One electron on the bare nuclei of C₄H₈O (SMILES C/C=C\CO)

The 13 nuclei of C₄H₈O are fixed by this idealized Z-matrix, in bohr and degrees:
C1
C2 C1 2.8
C3 C2 2.55 C1 128
C4 C3 2.8 C2 128 C1 0
O5 C4 2.7 C3 108 C2 −120
H6 C1 2.05 C2 110 C3 120
H7 C1 2.05 C2 110 C3 −120
H8 C1 2.05 C2 113 C3 0
H9 C2 2.05 C1 115 H6 −60
H10 C3 2.05 C2 118 C1 180
H11 C4 2.05 C3 114 C2 5
H12 C4 2.05 C3 110 C2 125
H13 O5 1.85 C4 107 C3 55
One nonrelativistic electron in ℝ³ has H = −½Δ − Σ Zᵢ/rᵢ in atomic units. We enclose the deepest levels of this ion, C₄H₈O³⁹⁺.

Bounds are rounded outwards (lower ones down, upper ones up). Percentages come from the printed numbers.

Near a nucleus Z, the other 12 attract by Φ + U₁ + U₂ + …, where the multipole Uₗ has the angular mean square (Mₗrˡ)²/(2l+1), so M₁ is the field. Its 1s level should be near e = −Z²/2 − Φ. Distances are shown rounded, but all sums use them unrounded.
C1: Φ = 6/2.8 + 6/4.81 + 6/5.998 + 8/7.85 + 3×1/2.05 + 1/4.11 + 1/6.60 + 1/5.36 + 1/7.47 + 1/7.35 ≈ 7.725, so e ≈ −25.725. The fields, 0.77 from C2, 0.26 from C3, 0.24 from H6, 0.24 from H7 and 8 more, combine to M₁ = 1.10; M₂ = 0.232 and M₃ = 0.208.
C2: Φ = 6/2.8 + 6/2.55 + 6/4.81 + 8/6.55 + 2×1/3.996 + 1/4.07 + 1/2.05 + 1/3.95 + 1/5.21 + 1/6.16 + 1/6.23 ≈ 8.967, so e ≈ −26.967. The fields, 0.92 from C3, 0.77 from C1, 0.26 from C4, 0.24 from H9 and 8 more, combine to M₁ = 1.04; M₂ = 0.520 and M₃ = 0.243.
C3: Φ = 6/4.81 + 6/2.55 + 6/2.8 + 8/4.45 + 2×1/6.11 + 1/5.17 + 1/3.93 + 1/2.05 + 1/4.09 + 1/3.996 + 1/4.66 ≈ 9.514, so e ≈ −27.514. The fields, 0.92 from C2, 0.77 from C4, 0.40 from O5, 0.26 from C1 and 8 more, combine to M₁ = 0.915; M₂ = 0.542 and M₃ = 0.244.
C4: Φ = 6/5.998 + 6/4.81 + 6/2.8 + 8/2.7 + 2×1/7.38 + 1/5.32 + 1/6.58 + 1/4.09 + 2×1/2.05 + 1/3.69 ≈ 9.456, so e ≈ −27.456. The fields, 1.1 from O5, 0.77 from C3, 0.26 from C2, 0.24 from H11 and 8 more, combine to M₁ = 1.05; M₂ = 0.305 and M₃ = 0.284.
O5: Φ = 6/7.85 + 6/6.55 + 6/4.45 + 6/2.7 + 1/8.73 + 1/9.54 + 1/7.16 + 1/8.09 + 1/5.03 + 1/3.95 + 1/3.81 + 1/1.85 ≈ 6.989, so e ≈ −38.989. The fields, 0.82 from C4, 0.30 from C3, 0.29 from H13, 0.14 from C2 and 8 more, combine to M₁ = 1.46; M₂ = 0.344 and M₃ = 0.167.

Cutting space into disjoint balls and their exterior, with Neumann conditions, lowers every level. For a nucleus alone in a ball of radius d, the slopes of hydrogen's regular s and p solutions at Zd give floors, in units of Z²: O (d = 1.1) has its first two levels above −0.501×64 and −0.151×64; C (d = 0.9) has its first two levels above −0.504×36 and −0.183×36; H (d = 0.6) has no level under −2.557. In C4's ball the others attract by at most Σ Z/(distance − 0.9) ≈ 6/5.10 + 6/3.91 + 6/1.9 + 8/1.8 + 2×1/6.48 + 1/4.42 + 1/5.68 + 1/3.19 + 2×1/1.15 + 1/2.79, which rounds up to 13.5. The exterior's potential is harmonic, so it is lowest on some ball's surface. For each ball, here are that attraction, the floors under its first two levels, and the floor under the potential on its surface.
ball | others | first | second | surface
C1 | 10.7 | −28.9 | −17.3 | −17.4
C2 | 12.6 | −30.8 | −19.2 | −19.3
C3 | 13.4 | −31.6 | −20.0 | −20.1
C4 | 13.5 | −31.7 | −20.1 | −20.2
O5 | 10.4 | −42.5 | −20.1 | −17.7
H13 (the worst H) | 13.1 | −15.7 | – | −14.8
So at most 5 levels lie under ρ = −20.2, set by C4's surface, and the ground energy is at least −42.5, against −800 for the united atom.

With that count, Temple's lower bound lies about σ²/(−20.2 − e) under the energy of a trial function with variance σ². A plain 1s has σ² ≈ M₁²/Z² + 9M₂²/2Z⁴ + 45M₃²/Z⁶. The factor 1 + Σ Uₗ(1/(lZ²) + r/((l+1)Z)), over l ≤ L, cancels those multipoles and gains about 9M₁²/4Z⁴ + 15M₂²/2Z⁶ + 525M₃²/8Z⁸.
C1: σ² ≈ 1.10²/36 + 0.232²/288 + 0.208²/1037 ≈ 0.034, and with every remainder bounded it is at most 0.035, costing 0.035/5.53 = 0.0063. Polarizing gains 0.0021 + 8.7×10⁻⁶ + 1.7×10⁻⁶, and leaves σ² ≤ 0.00042, 0.00011, 5.5×10⁻⁵ for L = 1, 2, 3.
C2: σ² ≈ 1.04²/36 + 0.520²/288 + 0.243²/1037 ≈ 0.031, and with every remainder bounded it is at most 0.032, costing 0.032/6.77 = 0.0047. Polarizing gains 0.0019 + 4.3×10⁻⁵ + 2.3×10⁻⁶, and leaves σ² ≤ 0.0012, 0.00013, 4.4×10⁻⁵ for L = 1, 2, 3.
C3: σ² ≈ 0.915²/36 + 0.542²/288 + 0.244²/1037 ≈ 0.024, and with every remainder bounded it is at most 0.025, costing 0.025/7.31 = 0.0034. Polarizing gains 0.0015 + 4.7×10⁻⁵ + 2.3×10⁻⁶, and leaves σ² ≤ 0.0012, 0.00011, 2.8×10⁻⁵ for L = 1, 2, 3.
C4: σ² ≈ 1.05²/36 + 0.305²/288 + 0.284²/1037 ≈ 0.031, and with every remainder bounded it is at most 0.032, costing 0.032/7.26 = 0.0044. Polarizing gains 0.0019 + 1.5×10⁻⁵ + 3.2×10⁻⁶, and leaves σ² ≤ 0.00049, 0.00015, 4.7×10⁻⁵ for L = 1, 2, 3.
O5: σ² ≈ 1.46²/64 + 0.344²/910 + 0.167²/5825 ≈ 0.033, and with every remainder bounded it is at most 0.034, costing 0.034/18.8 = 0.0018. Polarizing gains 0.0012 + 3.4×10⁻⁶ + 1.1×10⁻⁷, and leaves σ² ≤ 0.00019, 1.8×10⁻⁵, 1.2×10⁻⁵ for L = 1, 2, 3.

Lehmann's method treats the 5 functions together: if (H−λ)(H−ρ) is negative on the span of m of them, m levels lie between λ and ρ. Terms between sites are bounded by Cauchy–Schwarz. This and Ritz's upper bounds take 0.7 s of interval arithmetic. The table has each level's enclosure without polarization, its widths before rounding as L grows, and the best enclosure.
level | near | L=0 | widths at L=1, 2, 3 | best | width/Φ
1 | O5 | [−38.9911, −38.9892] | 1×10⁻⁵, 8×10⁻⁷, 5×10⁻⁷ | [−38.9904407, −38.9904401] | 9×10⁻⁶%
2 | C3 | [−27.5169, −27.5135] | 0.0002, 2×10⁻⁵, 1×10⁻⁵ | [−27.515024, −27.515013] | 0.0001%
3 | C4 | [−27.4602, −27.4557] | 7×10⁻⁵, 2×10⁻⁵, 1×10⁻⁵ | [−27.45770, −27.45768] | 0.0002%
4 | C2 | [−26.9719, −26.9671] | 0.0002, 2×10⁻⁵, 8×10⁻⁶ | [−26.969127, −26.969118] | 0.0001%
5 | C1 | [−25.7313, −25.7251] | 7×10⁻⁵, 2×10⁻⁵, 1×10⁻⁵ | [−25.727230, −25.727219] | 0.0001%

The C levels spread over at least 1.78, from C3 up to C1. To more digits C1's e is in [−25.7251056, −25.7251055], so level 5 lies between 0.00211 and 0.00213 below it. The balls' −42.5 was 9.0% too low.